The vorticity at which a superconducting ring nucleates in a non-uniform field

The linearized Ginzburg–Landau operator H = (−i∇ − A)² acts on the continuum ring 1/3 < r < 1, with ∂ψ/∂r = 0 at r = 1/3 and ∂ψ/∂r = 0 at r = 1. The field is B = 2 + 4r², in the hole too, plus a line of 0.5 flux quanta at the centre, so A_φ = 0.5/r + r + r³. Which angular factor e^(imφ) has the lowest level E, and what is E?

Bounds, including those on the potential, are rounded outwards (lower ones down, upper ones up). Gaps come from the printed numbers.

The enclosed flux is Φ = 0.5 + r² + r⁴ quanta, and sector m has the potential (m − Φ)²/r². Since 101/162 ≤ Φ ≤ 2.5, any m < 0 or m > 3 has a higher potential everywhere than the nearer of those two, and can't be lowest. Put r = 1/3 + (2/3)x and call the radial function f(x). For f > 0 obeying the boundary conditions, a sector's lowest level lies within the range of Hf/f (Barta). When its numerator and denominator are expanded in x^j(1 − x)^(n − j), with n the larger degree, Hf/f is a weighted mean of the ratios of their coefficients. Numerical solutions suggest separating the sectors at 1.5.

The potential alone exceeds 2.6 for m = 0.

m = 1: Hf = [−(6561 + 26244x + 26244x²)f″ − (13122 + 26244x)f′ + (3721 − 10736x − 6896x² + 13312x³ + 21760x⁴ + 20992x⁵ + 11776x⁶ + 4096x⁷ + 1024x⁸)f]/(2916 + 11664x + 11664x²), with f′(1) = 0 and f′(0) = 0.
  f = 2 + x² − 2x³ + x⁴, f′ = 2x − 6x² + 4x³,
  Hf/f = (−5680 − 21472x + 199881x² + 113422x³ − 358087x⁴ + 58352x⁵ + 11792x⁶ − 1024x⁷ − 6400x⁸ + 1536x⁹ + 4608x¹⁰ + 2048x¹¹ + 1024x¹²)/(5832 + 23328x + 26244x² + 5832x³ − 8748x⁴ − 11664x⁵ + 11664x⁶).
The ratios are −5680/5832 ≈ −0.97, −89632/93312 ≈ −0.96, −411191/667764 ≈ −0.62, −318328/2834352 ≈ −0.11, 3302876/7960680 ≈ 0.41, 13678248/15594768 ≈ 0.88, 26727894/21852504 ≈ 1.22, 31484808/22079952 ≈ 1.43, 23510412/15985512 ≈ 1.47, 10911672/8106480 ≈ 1.35, 2858409/2743956 ≈ 1.04, 314928/559872 ≈ 0.56, 0/52488 ≈ 0.00, all below 1.5.

m = 2: Hf = [−(6561 + 26244x + 26244x²)f″ − (13122 + 26244x)f′ + (49729 − 39248x − 45776x² − 7424x³ + 11392x⁴ + 20992x⁵ + 11776x⁶ + 4096x⁷ + 1024x⁸)f]/(2916 + 11664x + 11664x²).
  f = 4 + 13x² − 28x³ + 38x⁴ − 37x⁵ + 21x⁶ − 5x⁷, f′ = 26x − 84x² + 152x³ − 185x⁴ + 126x⁵ − 35x⁶,
  Hf/f = (28330 − 78260x + 1618109x² − 4425512x³ + 4197474x⁴ + 5404205x⁵ − 12709885x⁶ + 6738831x⁷ − 488064x⁸ + 172688x⁹ − 154240x¹⁰ + 75136x¹¹ + 29696x¹² − 10752x¹³ + 1024x¹⁴ − 5120x¹⁵)/(11664 + 46656x + 84564x² + 69984x³ − 64152x⁴ + 8748x⁵ + 72900x⁶ − 201204x⁷ + 186624x⁸ − 58320x⁹).
The ratios are 28330/11664 ≈ 2.43, 346690/221616 ≈ 1.56, 3497119/1962468 ≈ 1.78, 22378395/10722132 ≈ 2.09, 87487642/40275792 ≈ 2.17, 229008531/109836972 ≈ 2.08, 440643660/224275392 ≈ 1.96, 667288914/348905232 ≈ 1.91, 814922514/416801376 ≈ 1.96, 786208032/382200120 ≈ 2.06, 573553467/266746932 ≈ 2.15, 301785831/139154436 ≈ 2.17, 109561410/52557984 ≈ 2.08, 26491131/13585644 ≈ 1.95, 4212162/2152008 ≈ 1.96, 393660/157464 ≈ 2.50, all above 1.5.

m = 3: Hf = [−(6561 + 26244x + 26244x²)f″ − (13122 + 26244x)f′ + (148225 − 67760x − 84656x² − 28160x³ + 1024x⁴ + 20992x⁵ + 11776x⁶ + 4096x⁷ + 1024x⁸)f]/(2916 + 11664x + 11664x²).
  f = 1 + 6x² − 4x³, f′ = 12x − 12x²,
  Hf/f = (69493 − 382688x + 962158x² − 82836x³ − 235872x⁴ + 190656x⁵ + 130560x⁶ + 125952x⁷ − 12288x⁸ − 22528x⁹ − 10240x¹⁰ − 4096x¹¹)/(2916 + 11664x + 29160x² + 58320x³ + 23328x⁴ − 46656x⁵).
The ratios are 69493/2916 ≈ 23.83, 381735/43740 ≈ 8.73, 957393/306180 ≈ 3.13, 2821971/1326780 ≈ 2.13, 10749258/3901608 ≈ 2.76, 28782702/7995672 ≈ 3.60, 48582666/11436552 ≈ 4.25, 53384670/11284920 ≈ 4.73, 39080961/7479540 ≈ 5.23, 18827883/3158028 ≈ 5.96, 5491557/761076 ≈ 7.22, 728271/78732 ≈ 9.25, all above 1.5.

So the ground state has m = 1. Polynomials fitted to flatten Hf/f about the numerical energies, checked exactly, for it and for m = 2, which lies about 1.45 higher:
degree | E ≥ | E ≤ | m = 2 level ≥ | ≤ | E's gap/splitting | seconds
3 | 0.1 | 1.9 | −1.0 | 7.5 | 1.2 | 0.009
4 | 0.51 | 0.81 | 0.4 | 4.1 | 0.21 | 0.01
6 | 0.613 | 0.670 | 1.79 | 2.42 | 0.039 | 0.02
8 | 0.6365 | 0.6431 | 2.046 | 2.128 | 0.0046 | 0.02
11 | 0.63960 | 0.63982 | 2.0842 | 2.0875 | 1.5e-4 | 0.04
15 | 0.6397069 | 0.6397087 | 2.085811 | 2.085844 | 1.2e-6 | 0.06

The candidate sectors' lowest levels are about 3.724 (m = 0), 0.640 (m = 1), 2.086 (m = 2) and 6.406 (m = 3). The commutator bound H ≥ B would claim 22/9, which is false here: it omits a boundary term.

The lowest sector as B is scaled, with the flux line fixed:
factor | m | lower | upper
0.3 | 1 | 0.2880 | 0.2881
0.55 | 1 | 0.2395 | 0.2396
0.85 | 1 | 0.4391 | 0.4392
1 | 1 | 0.6397 | 0.6398
1.1 | 1 | 0.8089 | 0.8090
So E is lower at factor 0.55 than at 0.3, although the field is stronger.